Making a bootstrap see the offset charge of a Cooper-pair box with Josephson energy −3 cos φ + 0.25 cos 4φ

An island has H = 4(n − g)² + V in units of e²/2C, with V = −3 cos φ + 0.25 cos 4φ and offset charge g = 0.3. The phase has period 2π, and n = −i d/dφ counts Cooper pairs, with no cut-off. Bound the ground energy E₀.

Bounds, including those on the charging energy, ε and the shift, are rounded outwards (lower ones down, upper ones up). Gaps and percentages come from the printed numbers.

The charging energy is 4n² − 2.4n + 0.36. With u = exp(iφ), n − g has the same commutators as n, so squares alone can't prove more than the ground energy at g = 0. But charges are integers, which makes P = n(n − 1) nonnegative.

Subtracting
  0.8n(n − 1)
leaves the charging energy 3.2n² − 1.6n + 0.36, which is at least 0.16 for all real n. Its offset can only raise the energy, so E₀ ≥ 0.16 + min ε, where ε is the local energy of any exp F under 3.2n² + V. Take
  F = 0.53 cos φ − 0.01 cos 4φ
  ∂F = −0.53 sin φ + 0.04 sin 4φ
  ε = −0.452 − 1.304 cos φ + 0.44944 cos 2φ + 0.06784 cos 3φ − 0.262 cos 4φ − 0.06784 cos 5φ + 0.00256 cos 8φ
A sum of squares proves ε ≥ −1.57, so E₀ ≥ −1.41. With more harmonics,
  F = 0.8 cos φ − 0.07 cos 2φ + 0.01 cos 3φ − 0.01 cos 4φ
  ε = −1.05936 − 0.06432 cos φ + 0.03328 cos 2φ + 0.032 cos 3φ − 0.15384 cos 4φ − 0.11584 cos 5φ + 0.01936 cos 6φ − 0.00384 cos 7φ + 0.00256 cos 8φ
Now ε ≥ −1.34, so E₀ ≥ −1.18. On the charge states −1, 0, 1, 2,
  H = [6.76, −1.5, 0, 0; −1.5, 0.36, −1.5, 0; 0, −1.5, 1.96, −1.5; 0, 0, −1.5, 11.56],
and the vector (0.2, 1, 0.58, 0.07) gives E₀ ≤ −0.8075.

Level L imposes ⟨O†O⟩ ≥ 0 on products of up to L of V's exponentials, or up to L − 1 and one charge, and ⟨O†PO⟩ ≥ 0 on products of up to L − 1. The duals are checked exactly. The gap is the distance to the best upper bound, relative to the shift E₀(g) − E₀(0) ≈ 0.126.

L | free moments | lower bound without P | with P | gap | seconds
1 | 10 | −1.29 | −1.26 | 3.6 | 0.02
2 | 32 | −0.938 | −0.824 | 0.10 | 0.05
3 | 56 | −0.93701322 | −0.81090870 | 6.0×10⁻⁶ | 0.2

A trial state with |n| ≤ 30 gives E₀ ≤ −0.81090794. At g = 0, the last bound without P and a similar trial state put E₀(0) in [−0.93701322, −0.93701321], so the shift lies in [0.12610451, 0.12610528]. At level 2 the heaviest term with P is about 1.7 O†PO, with O ≈ 1 − 0.1u − 0.2u⁻¹, rounded to tenths and without any smaller terms.

kept at level 3 (selected cases) | lower bound | part of the full gain
no P | −0.9371 | 0%
only ⟨P⟩ ≥ 0 | −0.9260 | 8.8%
⟨O†PO⟩ with up to one exponential | −0.8225 | 90.9%
everything | −0.8110 | 100%

The last optimum without P has ⟨n⟩ = g and ⟨n(n − 1)⟩ = −0.042, which no integer charge allows.

As the offset varies:

g | E₀, from level 3 and a trial state
0.1 | [−0.919978, −0.919977]
0.2 | [−0.873323, −0.873321]
0.4 | [−0.755756, −0.755754]
0.5 | [−0.733383, −0.733382]